Handy–Bessis bounds for the asymmetric double well x⁴ − x³ − 8x²

A particle on the whole line has H = ½p² + V, with V = x⁴ − x³ − 8x² and ħ = m = 1. V has a local minimum of −26.7 at x ≈ 2.41; a local minimum of −9.88 at x ≈ −1.66; a local maximum of 0 at x = 0. Bound the lowest level, E₀.

Bounds, including derived ones, are rounded outwards (lower ones down, upper ones up). Widths come from the printed numbers.

The lowest state has no node, so μₜ = ∫xᵗψ dx are the moments of a positive measure. For a test function h, (H − E)h = R with
  R = −0.5h″ + (x⁴ − x³ − 8x² − E)h.
At E = E₀, ∫Rψ dx = 0. Taking h = xᵗ gives
  μₜ₊₄ − μₜ₊₃ − 8μₜ₊₂ − Eμₜ − 0.5t(t − 1)μₜ₋₂ = 0
With μ₀ = 1, in terms of E, μ₁, μ₂ and μ₃,
  μ₄ = E + 8μ₂ + μ₃
  μ₅ = E + Eμ₁ + 8μ₂ + 9μ₃
  μ₆ = 1 + 9E + Eμ₁ + 72μ₂ + Eμ₂ + 17μ₃
  μ₇ = 1 + 17E + 3μ₁ + 9Eμ₁ + 136μ₂ + Eμ₂ + 89μ₃ + Eμ₃

Their Hankel matrix must be positive. For instance,
  μ₂μ₄ − μ₃² = Eμ₂ + 8μ₂² + μ₂μ₃ − μ₃² ≥ 0
  μ₄μ₆ − μ₅² = E + 8E² − E²μ₁ + 8μ₂ + 128Eμ₂ + E²μ₂ + μ₃ + 8Eμ₃ − E²μ₁² − 8Eμ₁μ₂ − 17Eμ₁μ₃ + 512μ₂² + 8Eμ₂² + 64μ₂μ₃ + Eμ₂μ₃ − 64μ₃² ≥ 0
Where that fails, some h has R > 0, which the integral above forbids at E₀. At E = −25.3,
  h = x⁴ − 10x³ + 36x² − 55.2x + 31.1
  h″ = 12x² − 60x + 72
  R = x⁸ − 11x⁷ + 38x⁶ − 11.2x⁵ − 176.4x⁴ + 157.5x³ + 656x² − 1366.56x + 750.83
R is positive, with minimum 0.12 at x ≈ 2.37. As h > 0 too, the local energy E + R/h exceeds E, and E₀ > −25.3 (Barta).
At E = −21.4,
  h = x⁶ − 14x⁵ + 79x⁴ − 229.1x³ + 360x² − 292.7x + 97.58
  h″ = 30x⁴ − 280x³ + 948x² − 1374.6x + 720
  R = x¹⁰ − 15x⁹ + 85x⁸ − 196.1x⁷ − 21.5x⁶ + 880.5x⁵ − 814.12x⁴ − 2518.72x³ + 6449.36x² − 5576.48x + 1728.212
R is positive, with minimum 0.050 at x ≈ 1.92. Here h changes sign at x ≈ 1.70 and 3.15. Kept only where h < 0, so that hR < 0, the test function is a trial state of energy below E, so E₀ < −21.4.
The table has the best bounds found as more moments are used, each with an exactly checked h. Diagonalization guides the search for E. The interval's width is relative to the first excitation energy, E₁ − E₀ ≈ 5.95.

moments up to | matrix size | E₀ | width | seconds
x⁴ | 3 | ≥ −26.8 | — | 0.01
x⁶ | 4 | ≥ −26.8 | — | 0.01
x⁸ | 5 | ≥ −24.9 | — | 0.02
x¹⁰ | 6 | [−24.8, −22.0] | 0.47 | 0.03
x¹² | 7 | [−24.08, −22.7] | 0.23 | 0.03
x¹⁴ | 8 | [−23.88, −23.31] | 0.096 | 0.04
x¹⁶ | 9 | [−23.80, −23.55] | 0.042 | 0.05
x²⁰ | 11 | [−23.680, −23.623] | 0.0096 | 0.07
x²⁴ | 13 | [−23.6505, −23.635] | 0.0026 | 0.09
x²⁸ | 15 | [−23.6476, −23.6441] | 5.9×10⁻⁴ | 0.1
x³² | 17 | [−23.6464, −23.64557] | 1.4×10⁻⁴ | 0.2
x⁴⁰ | 21 | [−23.645828, −23.645792] | 6.1×10⁻⁶ | 0.3

Any positive factor may multiply both the measure and the test function, which changes the recursion. With moments up to x¹⁴, and factors scaled to the diagonalized state's size:

factor | E₀ | width
exp(−0.02x²) | [−23.86, −23.29] | 0.096
exp(−0.05x²) | [−23.83, −23.27] | 0.094
exp(−0.1x²) | [−23.79, −23.25] | 0.091

With the factor exp(−0.1x²),
  R = −0.5h″ + 0.2xh′ + (x⁴ − x³ − 8.02x² + 0.1 − E)h
  μₜ₊₄ − μₜ₊₃ − 8.02μₜ₊₂ + [0.1(2t + 1) − E]μₜ − 0.5t(t − 1)μₜ₋₂ = 0
At E = −25,
  h = x⁶ − 10x⁵ + 40x⁴ − 90x³ + 140x² − 145x + 70
  h′ = 6x⁵ − 50x⁴ + 160x³ − 270x² + 280x − 145
  h″ = 30x⁴ − 200x³ + 480x² − 540x + 280
  R = x¹⁰ − 11x⁹ + 41.98x⁸ − 49.8x⁷ − 64.5x⁶ + 175.8x⁵ + 113.2x⁴ − 1120.1x³ + 2768.6x² − 3398.5x + 1617
R is positive, with minimum 0.77 at x ≈ 2.40. Also h > 0, so E₀ > −25.
At E = −23,
  h = x⁸ − 14x⁷ + 79.5x⁶ − 235x⁵ + 387x⁴ − 354.7x³ + 175.6x² − 53.6x + 15.8
  h′ = 8x⁷ − 98x⁶ + 477x⁵ − 1175x⁴ + 1548x³ − 1064.1x² + 351.2x − 53.6
  h″ = 56x⁶ − 588x⁵ + 2385x⁴ − 4700x³ + 4644x² − 2128.2x + 351.2
  R = x¹² − 15x¹¹ + 85.48x¹⁰ − 202.22x⁹ + 9.11x⁸ + 800x⁷ − 669.59x⁶ − 2754.006x⁵ + 6717.888x⁴ − 5642.318x³ + 1677.884x² − 184.78x + 189.38
R is positive, with minimum 0.050 at x ≈ 2.04. Here h changes sign at x ≈ 1.51 and 3.12, so E₀ < −23.

moments up to | E₀ with this factor | width | seconds
x⁴ | ≥ −26.8 | — | 0.01
x⁶ | [−26.6, 0.3] | 4.5 | 0.02
x⁸ | [−25.1, 0.1] | 4.2 | 0.03
x¹⁰ | [−24.5, −21.1] | 0.57 | 0.03
x¹² | [−24.2, −23.1] | 0.18 | 0.03
x¹⁴ | [−23.79, −23.25] | 0.091 | 0.03
x¹⁶ | [−23.79, −23.57] | 0.037 | 0.04
x²⁰ | [−23.665, −23.616] | 0.0082 | 0.08
x²⁴ | [−23.6506, −23.638] | 0.0021 | 0.1
x²⁸ | [−23.6477, −23.6450] | 4.5×10⁻⁴ | 0.1
x³² | [−23.64607, −23.64552] | 9.2×10⁻⁵ | 0.2
x⁴⁰ | [−23.645830, −23.645807] | 3.9×10⁻⁶ | 0.3

Together, these bounds put E₀ in [−23.645828, −23.645807].

Let E* be the lowest level for V = x⁴ − x³ − 4x². With test functions exp(−0.1x²) h,
  R = −0.5h″ + 0.2xh′ + (x⁴ − x³ − 4.02x² + 0.1 − E)h
  μₜ₊₄ − μₜ₊₃ − 4.02μₜ₊₂ + [0.1(2t + 1) − E]μₜ − 0.5t(t − 1)μₜ₋₂ = 0
  μ₄ = −0.1 + E + 4.02μ₂ + μ₃
  μ₅ = −0.1 + E − 0.3μ₁ + Eμ₁ + 4.02μ₂ + 5.02μ₃
  μ₆ = (1245 + 12550E − 750μ₁ + 2500Eμ₁ + 49201μ₂ + 2500Eμ₂ + 22600μ₃)/2500
At E = −7.6,
  h = x⁴ − 8x³ + 20x² − 16x + 6
  h′ = 4x³ − 24x² + 40x − 16
  h″ = 12x² − 48x + 40
  R = x⁸ − 9x⁷ + 23.98x⁶ − 3.84x⁵ − 49.9x⁴ − 8.08x³ + 131.88x² − 102.4x + 26.2
R is positive, with minimum 0.30 at x ≈ 1.85. Also h > 0, so E* > −7.6.
Moments up to x⁴⁰ put E* in [−6.083197, −6.0831852], and E* − E₀ in [17.5626100, 17.5626428].